Moment hierarchy for the spin-1/2 XYZ model on the Union Jack lattice with centred triangles, J = (1, 1, 1, 1), η = 0.8, Δ = 0.4

Spins 1/2 with Pauli matrices X, Y, Z sit on the infinite Union Jack lattice with centred triangles. Its 2D cell has six sites (A, B, C1 to C4), and A(1,0) is A shifted by (1,0) cells. Each cell's 18 bonds form four symmetry classes:
class 1, J₁ = 1: A–A(1,0), A–A(0,1) (making a connected net)
class 2, J₂ = 1: A–B, A–B(1,0), A–B(0,−1), A–B(1,−1) (making a connected net)
class 3, J₃ = 1: A–C1, A–C1(1,0), A–C2, A–C2(1,0), A–C3, A–C3(0,−1), A–C4, A–C4(0,−1) (spokes, making a connected net)
class 4, J₄ = 1: B–C1(0,1), B–C2, B–C3, B–C4(−1,0) (spokes, making four-arm stars)
H = Σ J (XᵢXⱼ + η YᵢYⱼ + Δ ZᵢZⱼ) counts each bond once, with η = 0.8 and Δ = 0.4. Bound the ground-state energy per site, e.

Bounds and proved ranges are rounded outwards (lower ends down, upper ends up). Gaps and percentages come from the printed numbers.

Let x₁, x₂, x₃, x₄ be the means of ⟨XX⟩ over each class, y₁, y₂, y₃, y₄ those of ⟨YY⟩ over each class and z₁, z₂, z₃, z₄ those of ⟨ZZ⟩ over each class. Then e = (1/3)x₁ + (2/3)x₂ + (4/3)x₃ + (2/3)x₄ + (4/15)y₁ + (8/15)y₂ + (16/15)y₃ + (8/15)y₄ + (2/15)z₁ + (4/15)z₂ + (8/15)z₃ + (4/15)z₄. Squares give a first bound. Products are symmetrized, so that anticommuting strings cancel, and a string outside H is bounded by ±1.
Call C1 site 0 and A, A(−1,0), B(0,−1) sites 1 to 3, with T₁ = X₀X₁+X₀X₂, T₂ = X₀X₃, T₃ = Y₀Y₁+Y₀Y₂, T₄ = Y₀Y₃, T₅ = Z₀Z₁+Z₀Z₂ and T₆ = Z₀Z₃. For V = 2.6 + T₁ + T₂ + 0.88 T₃ + 0.88 T₄ + 0.64 T₅ + 0.64 T₆,
  0 ≤ V² = 6.76 + 5.2 T₁ + 5.2 T₂ + 4.576 T₃ + 4.576 T₄ + 3.328 T₅ + 3.328 T₆ + T₁² + 2T₁T₂ + 1.76 T₁T₃ + 1.76 T₁T₄ + 1.28 T₁T₅ + 1.28 T₁T₆ + T₂² + 1.76 T₂T₃ + 1.76 T₂T₄ + 1.28 T₂T₅ + 1.28 T₂T₆ + 0.7744 T₃² + 1.5488 T₃T₄ + 1.1264 T₃T₅ + 1.1264 T₃T₆ + 0.7744 T₄² + 1.1264 T₄T₅ + 1.1264 T₄T₆ + 0.4096 T₅² + 0.8192 T₅T₆ + 0.4096 T₆².
On average T₁ = 2x₃, T₂ = x₄, T₃ = 2y₃, T₄ = y₄, T₅ = 2z₃, T₆ = z₄, T₁² = 2 + 2x₁, T₁T₂ = 2x₂, T₁T₃ = −2z₃, T₁T₄ = 0, T₁T₅ = −2y₃, T₁T₆ = 0, T₂² = 1, T₂T₃ = 0, T₂T₄ = −z₄, T₂T₅ = 0, T₂T₆ = −y₄, T₃² = 2 + 2y₁, T₃T₄ = 2y₂, T₃T₅ = −2x₃, T₃T₆ = 0, T₄² = 1, T₄T₅ = 0, T₄T₆ = −x₄, T₅² = 2 + 2z₁, T₅T₆ = 2z₂ and T₆² = 1, so 2x₁ + 4x₂ + 8.1472 x₃ + 4.0736 x₄ + 1.5488 y₁ + 3.0976 y₂ + 6.592 y₃ + 3.296 y₄ + 0.8192 z₁ + 1.6384 z₂ + 3.136 z₃ + 1.568 z₄ ≥ −13.312.
At the same site, for V = −0.74 T₁ − 0.74 T₂ + T₃ + T₄ − 0.22 T₅ − 0.22 T₆,
  0 ≤ V² = 0.5476 T₁² + 1.0952 T₁T₂ − 1.48 T₁T₃ − 1.48 T₁T₄ + 0.3256 T₁T₅ + 0.3256 T₁T₆ + 0.5476 T₂² − 1.48 T₂T₃ − 1.48 T₂T₄ + 0.3256 T₂T₅ + 0.3256 T₂T₆ + T₃² + 2T₃T₄ − 0.44 T₃T₅ − 0.44 T₃T₆ + T₄² − 0.44 T₄T₅ − 0.44 T₄T₆ + 0.0484 T₅² + 0.0968 T₅T₆ + 0.0484 T₆².
On average T₁² = 2 + 2x₁, T₁T₂ = 2x₂, T₁T₃ = −2z₃, T₁T₄ = 0, T₁T₅ = −2y₃, T₁T₆ = 0, T₂² = 1, T₂T₃ = 0, T₂T₄ = −z₄, T₂T₅ = 0, T₂T₆ = −y₄, T₃² = 2 + 2y₁, T₃T₄ = 2y₂, T₃T₅ = −2x₃, T₃T₆ = 0, T₄² = 1, T₄T₅ = 0, T₄T₆ = −x₄, T₅² = 2 + 2z₁, T₅T₆ = 2z₂ and T₆² = 1, so 1.0952 x₁ + 2.1904 x₂ + 0.88 x₃ + 0.44 x₄ + 2y₁ + 4y₂ − 0.6512 y₃ − 0.3256 y₄ + 0.0968 z₁ + 0.1936 z₂ + 2.96 z₃ + 1.48 z₄ ≥ −4.788.
Multiplying by 0.1625 and 0.007456 and adding gives e ≥ −2.1989 + R, with the remainder R = 0.00017 x₁ + 0.00034 x₂ + 0.00286 x₃ + 0.00143 x₄ + 0.00008 y₁ + 0.00015 y₂ + 0.00033 y₃ + 0.00017 y₄ − 0.00051 z₁ − 0.00102 z₂ + 0.00167 z₃ + 0.00084 z₄ (rounded away from zero). Since x₁ ≥ −1, x₂ ≥ −1, x₃ ≥ −1, x₄ ≥ −1, y₁ ≥ −1, y₂ ≥ −1, y₃ ≥ −1, y₄ ≥ −1, z₁ ≤ 1, z₂ ≤ 1, z₃ ≥ −1 and z₄ ≥ −1, R ≥ −0.00957. So e ≥ −2.2085.

Any state bounds e from above. These repeat a unit along the given cell vectors, perhaps with commuting or disjoint gates on top, so that interval arithmetic can evaluate them on the infinite lattice.
optimized unit | repeated by | e ≤
six unentangled spins | (1,0) (0,1) | −1.1235
six spins with 18 commuting gates exp(−iθSᶻSᶻ), one a bond, in local axes | (1,0) (0,1) | −1.4430
one 12-site cluster | (1,1) (1,−1) | −1.4027
one 12-site cluster joined by two 4-site gates | (1,1) (1,−1) | −1.4743

The matrix ⟨P†Q⟩ over any list of operators is positive semidefinite in every state. A ground state averaged over symmetries keeps its energy, so entries can be equated under translations and 8 point operations, and many vanish or coincide by spin symmetries and time reversal. Optimizing over the remaining entries, or moments, is a semidefinite program, whose dual certificate is verified in interval arithmetic. Lists are centred on A, B and C1, with 1 included, and reach is the sum of an operator's sites' distances from the centre, in bonds. For example, with A, A(1,0), B, C1 as sites 0 to 3, the matrix's real part includes
P \ Q | X₀ | X₁ | X₂ | iZ₀Y₂ | iZ₀Y₃
X₀ | 1 | x₁ | x₂ | y₂ | y₃
X₁ | x₁ | 1 | ⟨X₁X₂⟩ | 0 | 0
X₂ | x₂ | ⟨X₁X₂⟩ | 1 | −z₂ | 0
iZ₀Y₂ | y₂ | 0 | −z₂ | 1 | ⟨Y₂Y₃⟩
iZ₀Y₃ | y₃ | 0 | 0 | ⟨Y₂Y₃⟩ | 1

rung | operators added (how many at each centre) | moments | e ≥ | relative gap to −1.4743 | seconds
1 | X, Y, Z to reach 1 (51+27+12); H's own bond strings to reach 1 (48+24+9) | 66 | −1.8015 | 22% | <0.1
2 | X, Y, Z to reach 3 (363+327+240); H's own bond strings to reach 2 (120+60+18) | 1248 | −1.7939 | 22% | 3
3 | other Pauli strings on bonds to reach 1 (96+48+18) | 1248 | −1.6831 | 14% | 3
4 | X, Y, Z to reach 4 (627+591+468); H's own bond strings to reach 3 (288+192+111); other Pauli strings on bonds to reach 2 (240+120+36) | 4401 | −1.6819 | 14% | 38

Starting from rung 3's −1.6831, each group of operators is either dropped or extended by one shell, and the extensions' gains were used to choose rung 4:
operators | e ≥ if dropped | next reach (how many) | moments | e ≥ if extended
X, Y, Z | −1.7939 | 4 (627+591+468) | 1710 | −1.6821
H's own bond strings | −1.6831 | 3 (288+192+111) | 3141 | −1.6831
other Pauli strings on bonds | −1.7939 | 2 (240+120+36) | 2046 | −1.6824
Of the extensions that were run, that of X, Y, Z gains most, 0.001 or 0.48% of that rung's gap.

Rung 4 raises the −2.2085 worked out above to −1.6819, with a separate certificate that isn't printed. So −1.6819 ≤ e ≤ −1.4743, which is 0.3508 to 0.5584 below the unentangled state's −1.1235. Minimizing and maximizing a mean under rung 3 and e ≤ −1.4743 bounds it too.
symmetry-averaged mean | rung 4, uncertified | best trial state | proved range
x₁ | 0.107 | 0.426 | −0.792 to 0.861
x₂ | 0.086 | 0.365 | −0.627 to 0.723
x₃ | −0.466 | −0.599 | not run
x₄ | −0.522 | −0.623 | not run
y₁ | 0.025 | 0.026 | not run
y₂ | 0.010 | 0.066 | not run
y₃ | −0.343 | −0.249 | not run
y₄ | −0.427 | −0.430 | not run
z₁ | −0.009 | 0.054 | not run
z₂ | −0.019 | 0.072 | not run
z₃ | −0.234 | −0.220 | not run
z₄ | −0.347 | −0.383 | −0.744 to 0.219
XX on A–C1(0,1) (2 steps) | −0.196 | not run | −0.837 to 0.623
XX on A–C1(0,−1) (2 steps) | −0.227 | not run | −0.844 to 0.638
XX on A–C1(−1,1) (3 steps) | −0.263 | not run | −0.886 to 0.783
XX on A–C1(−1,−1) (3 steps) | −0.261 | not run | not run
XX on A–C1(−1,2) (4 steps) | −0.298 | not run | not run

At other values of Δ, rung 3 and a state with commuting gates, its repeating unit and angles chosen afresh for each row, give these bounds, beside some of the rung's uncertified means:
Δ | e ≥ | e ≤ | relative gap | z₁ | z₂ | z₃ | z₄ | XX on A–C1(0,1)
−0.2 | −1.4102 | −1.2256 | 15% | 0.03 | 0.05 | −0.15 | −0.28 | −0.12
0 | −1.4866 | −1.2972 | 15% | −0.0001 | 0.003 | −0.17 | −0.30 | −0.18
0.2 | −1.5779 | −1.3698 | 15% | −0.01 | −0.02 | −0.20 | −0.32 | −0.20
0.6 | −1.8018 | −1.5168 | 19% | −0.01 | −0.01 | −0.27 | −0.38 | −0.17
0.8 | −1.9347 | −1.5909 | 22% | 0.01 | 0.01 | −0.32 | −0.42 | −0.13
1.2 | −2.2422 | −1.8730 | 20% | 0.08 | 0.07 | −0.43 | −0.50 | −0.06